Weighted clusters for the spin-1/2 XXZ model on the maple-leaf lattice, J = (0.5, 1, 0.8), Δ = 2

Spins 1/2 sit on the infinite maple-leaf lattice (3⁴.6). Its 2D cell has six sites (A1 to A6), and A4(0,−1) is A4 shifted by (0,−1) cells. Each cell's 15 bonds form three symmetry classes:
class 1, J₁ = 0.5: A1–A2, A1–A5, A2–A5, A3–A4, A3–A6, A4–A6 (making triangles)
class 2, J₂ = 1: A1–A4(0,−1), A2–A6, A3–A5(−1,0) (making dimers)
class 3, J₃ = 0.8: A1–A3(1,0), A1–A6(0,−1), A2–A3, A2–A4(0,−1), A4–A5(−1,0), A5–A6 (making hexagons)
H = Σ J (SˣᵢSˣⱼ + SʸᵢSʸⱼ + Δ SᶻᵢSᶻⱼ) counts each bond once, with Δ = 2 and ħ = 1. Bound the ground-state energy per site, e.

Bounds are rounded outwards (lower ones down, upper ones up). Gaps and percentages come from the printed numbers.

Let t₁, t₂, t₃ be the means of ⟨SˣSˣ + SʸSʸ⟩ over each class and z₁, z₂, z₃ those of ⟨SᶻSᶻ⟩ over each class. Then e = 0.5 t₁ + 0.5 t₂ + 0.8 t₃ + z₁ + z₂ + 1.6 z₃. One bond splits by its total Sᶻ, with levels −0.5, 0, 0.25 in class 1; −1, 0, 0.5 in class 2; −0.8, 0, 0.4 in class 3. Term by term, e ≥ −0.5 − (1/2) × 1 − 0.8 = −1.8000.

Any state bounds e from above. These repeat a unit along the given cell vectors, perhaps with commuting or disjoint gates on top, so that interval arithmetic can evaluate them on the infinite lattice.
optimized unit | repeated by | e ≤
twelve unentangled spins | (1,2) (1,0) | −0.4001
six spins with 15 commuting gates exp(−iθSᶻSᶻ), one a bond, in local axes | (1,0) (0,1) | −0.5250
two 12-site clusters | (2,4) (1,0) | −0.5265
two 12-site clusters joined by six 4-site gates | (2,4) (1,0) | −0.5412

For Anderson's cluster bound, spread one cell's total couplings, 3 for t₁, 3 for t₂, 4.8 for t₃, 6 for z₁, 6 for z₂ and 9.6 for z₃, over the matching terms in a cluster, to make an operator W. Averaged over its symmetry copies, ⟨W⟩ = 6e in the ground state, so e ≥ λ/6 for its lowest eigenvalue λ. The weights can be tuned, and other terms added with weights that cancel over equivalent places, since neither changes that average. These are six of 50 clusters tried with tuned weights, each the best trade-off of bound and simplicity in its size range, except V, picked as a weaker contrast:
I, A1 with four of its five neighbours: A1, A3(1,0), A5, A6(0,−1), A4(0,−1)
II, A1 with its five neighbours and one further site: A1, A3(1,0), A5, A2, A4(0,−1), A6(0,−1), A2(1,0)
III, a class-1 triangle with its six neighbours: A1, A2, A5, A6, A3(1,0), A4(0,−1), A3, A4(1,0), A6(0,−1)
IV, a class-3 hexagon with six of its twelve neighbours: A1, A3(1,0), A2(1,0), A4(1,−1), A5(0,−1), A6(0,−1), A5, A1(1,0), A2(0,−1), A4(0,−1), A6(1,0), A3(1,−1)
V, a class-1 triangle with its six neighbours and three further sites: A1, A2, A5, A6, A3(1,0), A4(0,−1), A3, A4(1,0), A6(0,−1), A2(0,−1), A5(−1,0), A1(1,1)
VI, A1 with its five neighbours and eight further sites: A1, A3(1,0), A5, A2, A4(0,−1), A6(0,−1), A4(1,0), A6(1,0), A2(1,0), A3(0,−1), A2(0,−1), A5(0,−1), A6, A4(1,−1)

The table has certified lower bounds on e, with the number of free weights in brackets. The gap is from a row's best bound to the best trial state's energy, relative to that energy's magnitude, 0.5412.
cluster | sites | bonds by class | equal weights | tuned weights | added pair terms | added four-site terms | gap | seconds
I | 5 | 2+2+2 | −0.6881 | −0.6243 (6) | none free | none free | 15% | 0.1
II | 7 | 4+2+4 | −0.7449 | −0.6030 (14) | −0.6021 (20) | −0.5999 (42) | 11% | 0.3
III | 9 | 6+3+6 | −0.6002 | −0.5948 (4) | none free | −0.5948 (6) | 9.9% | 0.2
IV | 12 | 6+6+6 | −0.5802 | none free | none free | not run | 7.2% | 0.3
V | 12 | 6+6+6 | −0.7799 | −0.5948 (6) | −0.5943 (12) | not run | 9.8% | 2
VI | 14 | 10+5+10 | −0.6865 | −0.5747 (44) | not run | not run | 6.2% | 25
On VI, tuned weights close 77% of the gap from −0.6865.

Number the sites of IV from 1 to 12. Equal weights put 0.5 for t₁ on 1–7, 2–11, 3–8, 4–12, 5–9, 6–10; 0.5 for t₂ on 1–10, 2–7, 3–11, 4–8, 5–12, 6–9; 0.8 for t₃ on 1–2, 1–6, 2–3, 3–4, 4–5, 5–6; 1 for z₁ on 1–7, 2–11, 3–8, 4–12, 5–9, 6–10; 1 for z₂ on 1–10, 2–7, 3–11, 4–8, 5–12, 6–9; 1.6 for z₃ on 1–2, 1–6, 2–3, 3–4, 4–5, 5–6. For total Sᶻ = 0, 1, 2, 3, 4, W's lowest levels are −3.4779, −3.4811, −3.3758, −3.1737, −1.0668, and no other sector goes below the least of them. Interval Cholesky factorization proves W ≥ −3.4812, so e ≥ −0.5802.

The best lower bound is the table's entry for VI with tuned weights, whose certificate isn't printed. So −0.5747 ≤ e ≤ −0.5412, which is 0.1411 to 0.1746 below the unentangled state's −0.4001. Diagonalizing 12 sites with periods (1,2) (1,0) gives an uncertified −0.5697.
uncertified mean | optimum of cluster VI | best trial state | difference × coefficient in e
t₁ | 0.0023 | 0.0371 | 0.0174
t₂ | −0.1714 | −0.2707 | −0.0497
t₃ | −0.2201 | −0.1333 | 0.0694
z₁ | 0.0098 | 0.1269 | 0.1171
z₂ | −0.0951 | −0.2042 | −0.1091
z₃ | −0.1430 | −0.1503 | −0.0117
The last column adds up to 0.0334, which differs from cluster VI's gap of 0.0335 owing to rounding.

Reusing cluster IV, without added terms, at other values of Δ gives these bounds, beside some of its uncertified means:
Δ | e ≥ | z₁ | z₂ | z₃
0.5 | −0.3604 | −0.05 | −0.05 | −0.10
1 | −0.4295 | −0.05 | −0.05 | −0.12
1.5 | −0.5032 | −0.05 | −0.05 | −0.13
2.5 | −0.6603 | −0.04 | −0.04 | −0.15
3 | −0.7430 | −0.04 | −0.04 | −0.17
4 | −0.9155 | −0.03 | −0.03 | −0.19
Used as a trial state at another Δ, the original ground state has energy e + (0.5 z₁ + 0.5 z₂ + 0.8 z₃)(Δ − 2), which can't be below that row's bound. Since e ≤ −0.5412, Δ = 4 gives 0.5 z₁ + 0.5 z₂ + 0.8 z₃ ≥ (−0.9155 + 0.5412)/2 ≥ −0.188 and Δ = 0.5 gives 0.5 z₁ + 0.5 z₂ + 0.8 z₃ ≤ (−0.3604 + 0.5412)/(−1.5) ≤ −0.120.